The saturation field of the Hubbard model of poly(1,3-cyclobutadienylene)

An infinite chain of C4H2 units is modelled by one π orbital on each of the sites A, B, C, D (carbon). Each cell's bonds, with the far end's cell offset in brackets, are of two types:
  α: A–B, A–D, B–C, C–D, with t = 2.4
  β: C–A(1), with t = 2.2
Coordination numbers are 3 for A and C, and 2 for B and D.

  H = −Σ_bonds t T_ij + Σ_sites (U/2) q_i²,

with T_ij = Σ_σ (c†_iσ c_jσ + h.c.) and q_i = n_i − 1. Here U = 8. Energies are in eV. There is n = 1 electron per site. A field adds −ω times the total Sᶻ. What is the least ω = ω_c at which the state with all spins up is a ground state?

Bounds are rounded outwards (lower ones down, upper ones up), and Lanczos's values of Δ up; a tiny safety margin can shift even round values. Percentages come from the printed bounds.

A lower bound on ω_c. The polarized state cannot hop, and is an eigenstate of H with energy 0 per site. If one flipped spin changes H by Δ, a dilute gas of them wins for ω < −Δ. Apply 3 S⁻_A − 2 S⁻_B + 3 S⁻_C − 2 S⁻_D, summed over the cells R with phase exp(ikR) at k = π. Lanczos's recursion from this state has the diagonal elements 0, 8, ≈8.0000, ≈8.0022, ≈7.9541 and squared couplings 18756/325, ≈53.363, ≈22.611, ≈46.746. Numbers marked ≈ are rounded from exact fractions, which the later steps use. Two vectors give Δ = 4 − √(16 + 18756/325) ≤ −4.5854, and further ones −5.8056, −5.9756 and −6.0363.
A larger basis has every configuration, up to translation, that H reaches in a few steps from a flip within one site. With 134 of them, the lowest Δ is about −5.142 at k = 0, −5.288 at π/6, −5.536 at π/3, −5.758 at π/2, −5.926 at 2π/3, −6.029 at 5π/6 and −6.064 at π. At k = π the proved bounds are:
steps | configurations | ω_c is at least
1 | 14 | 4.5855
2 | 26 | 5.8115
3 | 38 | 5.9876
4 | 48 | 6.0412
6 | 70 | 6.0614
9 | 102 | 6.0634
12 | 134 | 6.0635
The flip can also fall apart. A hole at k = π changes H by at most −2.0244, and a distant down electron at k = 0 by at most −2.0244, so ω_c ≥ 4.0488, which is no better.

An upper bound. Spread the terms of one cell of H − ωSᶻ over equivalent places in a cluster operator h, or in several (I, II, …). The whole is then a positive sum of symmetric copies of these, so if all spins up is lowest in each, it is an exact ground state. The table has the least ω for which this was proved, with each type of term's total shared equally and with the shares optimized. In equal sharing, each of several clusters counts once for every symmetric copy that it has per cell. The equivalent sites are A ~ C and B ~ D. Sites are named by position, so B1 is site B of cell 1.
row | sites | bonds | equal weights | optimized | excess over 6.0635 | seconds
(a) | A0 B0; C0 A1 | 1α; 1β | 9.793 | 8.653 | 43% | 0.1
(b) | B0 C0 A1 | 1α 1β | 10.606 | 7.638 | 26% | 0.1
(c) | B0 C0 D0 A1 | 2α 1β | 9.907 | 7.101 | 17% | 0.1
(d) | A0 B0 C0 D0 A1 | 4α 1β | 7.669 | 6.671 | 10% | 0.3
(e) | A0 B0 C0 D0 A1 B1 | 5α 1β | 7.614 | 6.525 | 7.6% | 1
(f) | C0 A1 B1 C1 D1 A2 | 4α 2β | 8.989 | 6.427 | 6.0% | 0.9
(g) | A0 B0 C0 D0 A1 B1 D1 | 6α 1β | 7.519 | 6.413 | 5.8% | 4

Row (a), with sites numbered from 1 as listed, has bonds α 12 in I and β 12 in II. At ω = 8.66, take
  h on I = −9.6 T_12 + 3.6 q_1² + 8 q_2² − 11.876 Sᶻ_1 − 17.32 Sᶻ_2.
  h on II = −2.2 T_12 + 4.4(q_1² + q_2²)/2 − 5.444(Sᶻ_1 + Sᶻ_2)/2.
All spins up has −14.598 and −2.722. With Sᶻ lower by ½, 1, 3/2, … the lowest levels exceed that by about 2.86, 0.01, 18.06, 29.20 on I; 1.36, 0.003, 4.08, 5.44 on II. So ω_c ≤ 8.66. The table's 8.653 has a separate certificate, not shown, with less rounded coefficients.

Row (b) has bonds α 12, β 23. At ω = 7.64, take
  h = −9.6 T_12 − 2.2 T_23 + 8.611 q_2² − 0.611 q_3² + 8 q_1² − 13.006 Sᶻ_2 − 2.274 Sᶻ_3 − 15.28 Sᶻ_1.
All spins up has −15.28. The levels exceed that by about 0.001, 0.003, 1.46, 3.48, 21.83, 30.56. So ω_c ≤ 7.64. The table's 7.638 has a separate certificate.

Row (e) has bonds α 12 14 23 34 56, β 35. At ω = 6.53, take
  h = −2.76(T_12 + T_14)/2 − 6.337(T_23 + T_34)/2 − 0.503 T_56 − 2.2 T_35 + 0.687 q_1² + 5.844 q_3² + 1.469 q_5² + 8.247(q_2² + q_4²)/2 − 0.247 q_6² − 2.425 Sᶻ_1 − 7.842 Sᶻ_3 − 2.793 Sᶻ_5 − 12.314(Sᶻ_2 + Sᶻ_4)/2 − 0.746 Sᶻ_6.
All spins up has −13.06. The levels exceed that by about 0.002, 0.004, 0.11, 0.58, 1.81, 2.62, 5.85, 7.39, 11.80, 13.29, 21.99, 26.12. So ω_c ≤ 6.53. The table's 6.525 has a separate certificate.

Row (f) has bonds α 23 25 34 45, β 12 46. At ω = 6.43, take
  h = −9.6(T_23 + T_25 + T_34 + T_45)/4 − 2.2(T_12 + T_46)/2 + 0.289(q_1² + q_6²)/2 + 7.711(q_2² + q_4²)/2 + 8(q_3² + q_5²)/2 − 2.3(Sᶻ_1 + Sᶻ_6)/2 − 10.56(Sᶻ_2 + Sᶻ_4)/2 − 12.86(Sᶻ_3 + Sᶻ_5)/2.
All spins up has −12.86. The levels exceed that by about 0.30, 0.002, 0.43, 0.65, 1.77, 2.47, 6.39, 7.76, 13.11, 14.69, 21.75, 25.72. So ω_c ≤ 6.43. The table's 6.427 has a separate certificate.

Row (g) is best, and equal weights reach only 7.519. Result: 6.0635 ≤ ω_c ≤ 6.413 eV. So no larger complex can lie more than 0.3495 per flip below the best of the trial states. The upper bound comes from row (g), by a separate certificate that is not shown.